Freezing one spin at a time: a lower bound for a 16-site piece of the square lattice in the Hubbard model

The sites, with one orbital each, lie on a square grid:

 1           2   3
 4   5   6   7   8
 9  10  11  12  13  14
                15  16

The 21 nearest-neighbour bonds are 2–3, 4–5–6–7–8, 9–10–11–12–13–14, 15–16, 1–4, 2–7, 3–8, 4–9, 5–10, 6–11, 7–12, 8–13, 13–15 and 14–16. The Hamiltonian is H = −t Σ hᵢⱼ + U Σ nᵢ↑nᵢ↓, where hᵢⱼ = Σσ (c†ᵢσ cⱼσ + h.c.) hops along a bond. Here t = 1 and U = 4, so energies are in units of t.

We bound E₀, the lowest energy of this finite lattice model with 14 electrons, from below using only 16×16 matrices.

Bounds are rounded outwards (lower ones down, upper ones up), unless marked “about”. Gaps and percentages come from the printed numbers.

The one-electron levels are ±2.930, ±2.380, ±1.877, ±1.433, ±0.762, ±0.703, ±0.315 and 0 (twice), so 14 free electrons close a shell below a gap of 0.315. Minimizing the one-body part and the interaction separately gives about −20.80. From above, the best determinant found, with Sᶻ = 1, gives −10.680 and a matrix-product state of bond dimension 200 gives E₀ ≤ −12.456, a correlation energy of 1.776.

Every multiplet has a state with seven electrons of each spin. Write H = H↑ + H↓, where H↑ has the up spins' one-body terms and half of the interaction. The down electrons don't move in H↑ (a Falicov–Kimball model), so its minimum is found by freezing them on seven sites, raising those by 2, and filling the lowest seven levels. H↓ has the same minimum. There are 11,440 patterns, in 8,437 symmetry classes, and all were bounded in interval arithmetic in 0.6 s. These are the lowest eight and the highest two. A bond is cut if just one of its ends holds a frozen electron.

frozen on | equivalent patterns | bonds cut | moving electrons there | energy ≥
{1, 3, 5, 9, 11, 14, 15} | 1 | 15 | 0.98 | −7.1765
{1, 3, 5, 7, 9, 14, 15} | 1 | 16 | 1.00 | −7.1427
{1, 5, 7, 9, 11, 14, 15} | 1 | 17 | 1.02 | −7.1235
{1, 2, 8, 11, 12, 14, 15} | 1 | 14 | 0.95 | −7.1101
{1, 3, 7, 9, 11, 14, 15} | 1 | 16 | 1.02 | −7.0953
{1, 2, 3, 6, 11, 14, 15} | 1 | 11 | 0.91 | −7.0757
{1, 3, 5, 7, 11, 14, 15} | 1 | 17 | 1.04 | −7.0690
{1, 2, 3, 9, 11, 14, 15} | 1 | 12 | 0.94 | −7.0666
{5, 6, 7, 8, 11, 12, 13} | 1 | 7 | 1.56 | −5.8971
{1, 4, 7, 8, 11, 12, 13} | 1 | 9 | 1.33 | −5.8965

With {1, 3, 5, 9, 11, 14, 15} frozen, the filled levels are −2.630, −1.663, −1.294, −0.747, −0.518, −0.255 and −0.069, and the next is 0.641. Before rounding, the filled levels add up to the table's first energy, so E₀ ≥ 2×(−7.1765) = −14.3530. That closes 77% of the distance from −20.80 to the upper bound and leaves 107% of the correlation energy.

Nothing yet makes the frozen and the moving electrons share one density, as the two spins do at Sᶻ = 0 in any multiplet. Adding Σ wᵢ(nᵢ↑ − nᵢ↓) to H↑ and subtracting it from H↓ leaves H unchanged, and keeps the halves mirror images. A moving electron now pays wᵢ and a frozen one −wᵢ. The table gives mean densities per spin and site for the pattern above, each rounded on its own, and tuned values of w, with w₁ = 0.

equivalent sites | frozen | moving | trial state | w
1 | 1 | 0.10 | 0.46 | 0
2 | 0 | 0.68 | 0.43 | 0.05
3 | 1 | 0.14 | 0.43 | 0.06
4 | 0 | 0.78 | 0.46 | 0.15
5 | 1 | 0.16 | 0.44 | 0.06
6 | 0 | 0.71 | 0.44 | 0.1
7 | 0 | 0.44 | 0.39 | 0.1
8 | 0 | 0.68 | 0.42 | 0.05
9 | 1 | 0.13 | 0.43 | 0.03
10 | 0 | 0.79 | 0.44 | 0.08
11 | 1 | 0.17 | 0.40 | 0.08
12 | 0 | 0.70 | 0.43 | 0.09
13 | 0 | 0.52 | 0.41 | 0.14
14, 15 | 1 | 0.13 | 0.48 | 0.01
16 | 0 | 0.73 | 0.46 | 0.07

lowest patterns now | bonds cut | filled levels' sum ≥ | Σw over the pattern | energy ≥
{3, 4, 5, 7, 11, 14, 15} | 17 | −6.3713 | 0.47 | −6.8413
{1, 3, 5, 9, 11, 14, 15} | 15 | −6.5898 | 0.25 | −6.8398
{3, 5, 7, 9, 11, 14, 15} | 18 | −6.4888 | 0.35 | −6.8388
{3, 4, 6, 7, 10, 14, 15} | 17 | −6.3274 | 0.51 | −6.8374
{1, 4, 6, 10, 12, 14, 15} | 15 | −6.3953 | 0.44 | −6.8353
{1, 3, 5, 7, 9, 14, 15} | 16 | −6.5652 | 0.27 | −6.8352

So E₀ ≥ 2×(−6.8413) = −13.6826, and the gap shrinks by 35%, to 69% of the correlation energy. For other U and electron numbers N the same steps give:

U | N | a lowest pattern at w = 0 | bonds cut | E₀ ≥ | with tuned w | E₀ ≤ (determinant)
−4 | 14 | {2, 4, 6, 8, 10, 12, 16} | 19 | −39.746 | −39.531 | −36.553
0.5 | 14 | {1, 3, 7, 9, 11, 14, 15} | 16 | −19.613 | −19.342 | −19.215
2 | 14 | {1, 3, 5, 9, 11, 14, 15} | 15 | −16.798 | −16.257 | −14.756
8 | 14 | {1, 2, 3, 6, 11, 14, 15} | 11 | −11.779 | −11.044 | −7.179
16 | 14 | {1, 2, 3, 9, 14, 15, 16} | 7 | −10.081 | −9.449 | −5.660
4 | 8 | {1, 9, 14, 16} | 5 | −15.572 | −14.969 | −13.202
4 | 10 | {1, 2, 3, 12, 14} | 8 | −16.076 | −15.529 | −13.044
4 | 12 | {1, 2, 5, 9, 14, 15} | 12 | −15.691 | −14.941 | −12.040
4 | 16 | {2, 4, 6, 8, 10, 12, 14, 15} | 21 | −12.160 | −12.160 | −8.955
4 | 18 | {2, 4, 6, 7, 8, 10, 12, 13, 16} | 15 | −6.353 | −5.683 | −2.680
4 | 20 | {3, 4, 6, 7, 8, 10, 11, 12, 13, 16} | 12 | 0.309 | 1.059 | 3.960